Choosing moments to bound the energy of a 12-site piece of the triangular lattice in the Hubbard model

The sites, with one orbital each, lie on a triangular grid:

   1   2   3
 4       5   6
   7   8       9
    10  11  12

The 17 nearest-neighbour bonds are 1–2–3, 5–6, 7–8, 10–11–12, 1–4, 2–5, 3–5, 3–6, 4–7, 5–8, 6–9, 7–10, 8–10, 8–11 and 9–12. The Hamiltonian is H = −t Σ hᵢⱼ + U Σ nᵢ↑nᵢ↓, where hᵢⱼ = Σσ (c†ᵢσ cⱼσ + h.c.) hops along a bond. Here t = −1 and U = 2, so energies are in units of |t|.

E₀ is the lowest energy of this finite lattice model with 10 electrons. Which of 10 families of constraints raise a lower bound on it most cheaply?

Bounds are rounded outwards (lower ones down, upper ones up). Unless stated otherwise, gaps and percentages come from the printed numbers.

The one-electron levels are −2.332, −1.704, −1.618, −1.521, −0.618, −0.580, −0.509, 0.618, 1.117, 1.618, 2.432 and 3.097, so 10 free electrons close a shell below a gap of 0.038, at a total of −15.59. With the interaction, the best determinant found, which breaks spin symmetry with |n↑ − n↓| up to 0.39, gives E₀ ≤ −11.61081, and a Lanczos vector of spin 1 over 627,264 determinants gives E₀ ≤ −12.24857. Their difference, 0.63776, serves as the correlation energy.

A ground state makes the matrix ⟨A†B⟩ positive semidefinite for A, B in any list of operators, and has ⟨A†(Σnᵢ − 10)⟩ = 0, so the least ⟨H⟩ under these conditions is a lower bound. The first list has 1, cᵢσ, nᵢ, nᵢ↑nᵢ↓, cᵢ↑cᵢ↓, the spins Sᵢ and their adjoints. Averaging over spin rotations and the four permutations of the sites that preserve H leaves 154 unknown moments, and the bound is −15.58154. No state has the optimal moments found. They make site 2 empty, single and double with probabilities p₀ = 0.000, p₁ = 1.000 and p₂ = 0.000, for which Cauchy–Schwarz limits √(⟨h₁₂⟩² + ⟨h₂₃⟩² + ⟨h₂₅⟩²) to √(8p₁)(√p₀ + √p₂) = 0.00, yet they have √(1.483² + 0.871² + 0.574²) = 1.81.

At site 2 the equations of motion are
  [c₂↑, H] = c₁↑ + c₃↑ + c₅↑ + 2n₂↓c₂↑,
  [n₂↓c₂↑, H] = 2n₂↓c₂↑ + (n₂↓c₁↑ − S⁻₂c₁↓ + c†₁↓c₂↑c₂↓) + (n₂↓c₃↑ − S⁻₂c₃↓ + c†₃↓c₂↑c₂↓) + (n₂↓c₅↑ − S⁻₂c₅↓ + c†₅↓c₂↑c₂↓).
They suggest some of these 10 candidates, each taken together with adjoints, spin-rotated images and i ↔ j:
- Hubbard operators: nᵢ↓cᵢ↑ on the 12 sites
- bond hops: c†ᵢσ cⱼσ′ on the 17 bonds
- spin-dressed electrons: Sᶻᵢcⱼ↑ + S⁻ᵢcⱼ↓ on the 17 bonds
- pair-dressed holes: c†ⱼ↓cᵢ↑cᵢ↓ on the 17 bonds
- spin-3/2 operators: S⁺ᵢcⱼ↓ on the 17 bonds
- spin twists: Sᵢ×Sⱼ on the 17 bonds
- distant spin dressings: Sᶻᵢcₖ↑ + S⁻ᵢcₖ↓ on the 20 pairs i, k two bonds apart
- distant charge dressings: nᵢcₖ↑ on the 20 pairs i, k two bonds apart
- two-site density matrices: ρ ⪰ 0 on the 17 bonds
- three-site density matrices: ρ ⪰ 0 on the 26 connected triples

Each round tries every candidate left. The table gives the share of the remaining gap that it closes, and in brackets the moments that it adds. Of those that close at least 2% and a third of the round's largest share, the best per added moment is kept. A row ends when its family is kept. We stop after six rounds. Figures for sets whose bounds aren't printed use unrounded values.

candidate | round 1 | round 2 | round 3 | round 4 | round 5 | round 6
Hubbard operators | 68% (58)
bond hops | 54% (289) | 1% (279) | 1% (254) | 1% (223) | 1% (191) | 1% (191)
spin-dressed electrons | 0% (246) | 50% (312)
pair-dressed holes | 27% (232) | 3% (310) | 5% (515) | 2% (737) | 9% (653)
spin-3/2 operators | 0% (184) | 0% (172) | 1% (110) | <0.1% (77) | 0% (77) | <0.1% (77)
spin twists | 0% (41) | 0% (41) | 0% (41) | 0.2% (41) | 0.1% (31) | <0.1% (31)
distant spin dressings | 0% (313) | 24% (389) | 33% (656)
distant charge dressings | <0.1% (308) | 8% (384) | 6% (674) | 4% (902) | 4% (866) | 6% (1098)
two-site density matrices | 22% (16) | 1% (0) | 0.1% (0) | 0% (0) | 0% (0) | 0% (0)
three-site density matrices | 47% (525) | 20% (492) | 9% (408) | 3% (384)

round | added | moments | largest block | seconds for the kept set | E₀ ≥ | gap/correlation energy
1 | Hubbard operators | 212 | 8 | 0.07 | −13.30023 | 165%
2 | spin-dressed electrons | 524 | 18 | 0.3 | −12.77961 | 83%
3 | distant spin dressings | 1180 | 29 | 1.3 | −12.60559 | 56%
4 | three-site density matrices | 1564 | 29 | 3.2 | −12.59469 | 54%
5 | pair-dressed holes | 2217 | 39 | 6.7 | −12.56197 | 49%
6 | distant charge dressings | 3315 | 50 | 21 | −12.54452 | 46%

The spin-dressed electrons work together with the Hubbard operators: they raise the bound by under 0.001 in round 1, but by 0.52062 in round 2. Once the Hubbard operators are in, the gain from bond hops falls from 1.809 to 0.007. Leaving one family out of the final set multiplies its gap by 2.6 (Hubbard operators), 1.89 (spin-dressed electrons), 1.38 (distant spin dressings), 1.12 (three-site density matrices), 1.12 (pair-dressed holes) and 1.06 (distant charge dressings).

Here are some uncertified moments of the optima found, beside the symmetry-averaged trial state's. Spin correlations are left out where the energy needn't fix them yet.

moment | round 1 | round 2 | round 6 | trial state
⟨n₁⟩ | 0.782 | 0.800 | 0.817 | 0.817
⟨n₂⟩ | 0.831 | 0.831 | 0.847 | 0.854
⟨n₃⟩ | 0.873 | 0.858 | 0.828 | 0.820
⟨n₅⟩ | 0.901 | 0.879 | 0.844 | 0.839
⟨n₁↑n₁↓⟩ | 0.056 | 0.080 | 0.088 | 0.102
⟨n₂↑n₂↓⟩ | 0.070 | 0.093 | 0.105 | 0.123
⟨n₃↑n₃↓⟩ | 0.058 | 0.081 | 0.085 | 0.099
⟨n₅↑n₅↓⟩ | 0.096 | 0.120 | 0.108 | 0.113
⟨h₁₂⟩ | −1.103 | −1.099 | −1.103 | −1.098
⟨h₁₄⟩ | −1.104 | −1.120 | −1.106 | −1.118
⟨h₂₃⟩ | −0.846 | −0.862 | −0.909 | −0.941
⟨h₂₅⟩ | −0.649 | −0.647 | −0.616 | −0.601
⟨h₃₅⟩ | −0.588 | −0.529 | −0.409 | −0.367
⟨S₁·S₂⟩ | – | −0.193 | −0.187 | −0.155
⟨S₁·S₄⟩ | – | −0.210 | −0.190 | −0.163
⟨S₂·S₃⟩ | – | −0.134 | −0.136 | −0.113
⟨S₂·S₅⟩ | – | −0.066 | −0.052 | −0.043

The mean occupations per one-electron orbital, each rounded on its own, are:

level | round 1 | round 2 | round 6 | trial state
−2.332 | 1.956 | 1.964 | 1.951 | 1.958
−1.704 | 1.901 | 1.942 | 1.928 | 1.937
−1.618 | 1.900 | 1.939 | 1.942 | 1.945
−1.521 | 1.844 | 1.916 | 1.858 | 1.891
−0.618 | 0.901 | 0.851 | 0.999 | 0.996
−0.580 | 0.852 | 0.886 | 0.970 | 0.993
−0.509 | 0.550 | 0.374 | 0.211 | 0.124
0.618 | 0.064 | 0.037 | 0.026 | 0.041
1.117 | 0.028 | 0.031 | 0.038 | 0.040
1.618 | 0.0001 | 0.027 | 0.038 | 0.033
2.432 | 0.002 | 0.017 | 0.016 | 0.022
3.097 | 0.002 | 0.017 | 0.023 | 0.021

With the multipliers checked in interval arithmetic, the families kept give −12.54452 ≤ E₀ ≤ −12.24857. For other values of U, here is the bracket with the first list and Hubbard operators, and the share of it that one more family closes.

U | −8 | −2 | 1 | 4 | 8 | 16
E₀ ≤ | −44.678 | −20.885 | −13.732 | −10.166 | −8.141 | −6.803
E₀ ≥ | −46.227 | −21.777 | −14.254 | −12.068 | −10.866 | −9.992
bond hops | 1% | 0% | 0% | 6% | 6% | 4%
spin-dressed electrons | 17% | 22% | 47% | 55% | 60% | 63%
pair-dressed holes | 20% | 10% | 3% | 3% | 2% | 1%
spin-3/2 operators | 0% | 0% | 0% | 0% | 0% | 0%
spin twists | 0% | 0% | 0% | 0% | 0% | 0%
distant spin dressings | 3% | 14% | 35% | 18% | 18% | 16%
distant charge dressings | 7% | 14% | 12% | 5% | 3% | 2%
two-site density matrices | 5% | <0.1% | 0% | 13% | 30% | 49%
three-site density matrices | 27% | 12% | 15% | 31% | 46% | 61%